Frustrating spins 1 on a triangle of triangles

All 9 sites have spin s = 1. H = Σ J Sᵢ·Sⱼ over 12 bonds:
J = 3 on 1–2, 2–3, 4–5, 5–6, 7–8, 8–9
J = −1 on 1–9, 3–4, 6–7
J = x on 1–3, 4–6, 7–9
As x rises from 0, bound the first point x* at which the ground state's total spin changes.

Bounds are rounded outwards (lower ones down, upper ones up), and the intercepts and slopes of the states' lines are rounded up. Percentages come from the printed bounds.

Write H = A + xB. For x ≤ 0, Lieb–Mattis applies to the sublattices {1,3,4,6,7,9} and {2,5,8}, of spins 6×1 = 6 and 3×1 = 3, so S = 3. Let E be the lowest energy with S = 3, and F that of the other 9 sectors. Certified diagonalization (0.5 s) gives, at x = 0:
S | multiplets | energy ≥ | slope ⟨B⟩ ≤
0 | 232 | −26.460 | 2.474
1 | 603 | −26.635 | 2.601
2 | 750 | −27.526 | 2.764
3 | 672 | −28.956 | 2.992
4 | 468 | −23.410 | 2.994
5 | 258 | −17.514 | 2.997
6 | 111 | −11.270 | 2.994
The 3 sectors left out have energy ≥ −2.775.

Split B into solvable pieces:
  S₁·S₃ ≥ −1×(1 + 1) = −2; likewise S₄·S₆ and S₇·S₉
So B ≥ −3×2 = −6. By Weyl, F ≥ −27.526 − 6x while E's state at x = 0 gives E ≤ −28.955 + 2.992x, so x* ≥ 1.429/8.992 ≥ 0.158.

E and F are concave, so they lie above their chords and below their states' lines ⟨A⟩ + x⟨B⟩. The spin holds while one of E's lines is under F's chords, and has changed once one of F's lines is under E's chords. A coarse scan first finds the spin changed at x = 2, so start there.
x = 2: E ≥ −22.986 with line −28.932 + 2.974x, and F ≥ −24.813 (S = 0) with line −19.818 − 2.496x.
  −28.955 + 2.992x minus F's chord is −1.429 at 0 and 1.842 at 2, so x* ≥ 2×1.429/3.271 ≥ 0.87.
  −19.818 − 2.496x minus E's chord is 9.138 at 0 and −1.824 at 2, so x* ≤ 2×9.138/10.962 ≤ 1.67.
x = 1.5: E ≥ −24.475 with line −28.946 + 2.982x, and F ≥ −24.247 (S = 2) with line −26.34 + 1.396x.
  [0, 1.5] is safe: at worst, at 1.5, −24.473 < −24.247.
  −28.946 + 2.982x minus F's chord is −0.226 at 1.5 and 1.831 at 2, so x* ≥ 1.5 + 0.5×0.226/2.057 ≥ 1.554.
  −26.34 + 1.396x minus E's chord is 0.229 at 1.5 and −0.562 at 2, so x* ≤ 1.5 + 0.5×0.229/0.791 ≤ 1.645.
x = 1.7: E ≥ −23.879 with line −28.942 + 2.979x, and F ≥ −24.154 (S = 0) with line −21.198 − 1.738x.
  −28.942 + 2.979x minus F's chord is −0.2265 at 1.5 and 0.2763 at 1.7, so x* ≥ 1.5 + 0.2×0.2265/0.5028 ≥ 1.590.
  −21.198 − 1.738x minus E's chord is 0.67 at 1.5 and −0.2736 at 1.7, so x* ≤ 1.5 + 0.2×0.67/0.9436 ≤ 1.643.
x = 1.62: E ≥ −24.117 with line −28.944 + 2.981x, and F ≥ −24.085 (S = 2) with line −26.204 + 1.309x.
  [1.5, 1.62] is safe: at worst, at 1.62, −24.116 < −24.085.
  −28.942 + 2.979x minus F's chord is −0.03102 at 1.62 and 0.2763 at 1.7, so x* ≥ 1.62 + 0.08×0.03102/0.30732 ≥ 1.628.
  −26.204 + 1.309x minus E's chord is 0.03358 at 1.62 and −0.0997 at 1.7, so x* ≤ 1.62 + 0.08×0.03358/0.13328 ≤ 1.641.
x = 1.645: E ≥ −24.0421 with line −28.9437 + 2.9798x, and F ≥ −24.0654 (S = 0) with line −21.6428 − 1.4726x.
  −28.9437 + 2.9798x minus F's chord is −0.031424 at 1.62 and 0.023471 at 1.645, so x* ≥ 1.62 + 0.025×0.031424/0.054895 ≥ 1.6343.
  −21.6428 − 1.4726x minus E's chord is 0.088588 at 1.62 and −0.023127 at 1.645, so x* ≤ 1.62 + 0.025×0.088588/0.111715 ≤ 1.6399.
x = 1.637: E ≥ −24.0659 with line −28.9439 + 2.9799x, and F ≥ −24.0628 (S = 2) with line −26.1864 + 1.2974x.
  [1.62, 1.637] is safe: at worst, at 1.637, −24.065 < −24.063.
  −28.9439 + 2.9799x minus F's chord is −0.0030037 at 1.637 and 0.0234355 at 1.645, so x* ≥ 1.637 + 0.008×0.0030037/0.0264392 ≥ 1.6379.
  −26.1864 + 1.2974x minus E's chord is 0.0033438 at 1.637 and −0.010077 at 1.645, so x* ≤ 1.637 + 0.008×0.0033438/0.0134208 ≤ 1.6390.

So 1.6379 ≤ x* ≤ 1.6390. The width is 0.067% of the lower end, and Weyl's bound reached 9.6% of that end. To first order in x, S = 0 would cross at (−26.46 + 28.956)/(2.992 − 2.474) ≈ 4.82. Classical spins start to cant near 1.50. Further diagonalization finds a ground state with S = 0 at x = 1.65, 2, 3, 5 and 10.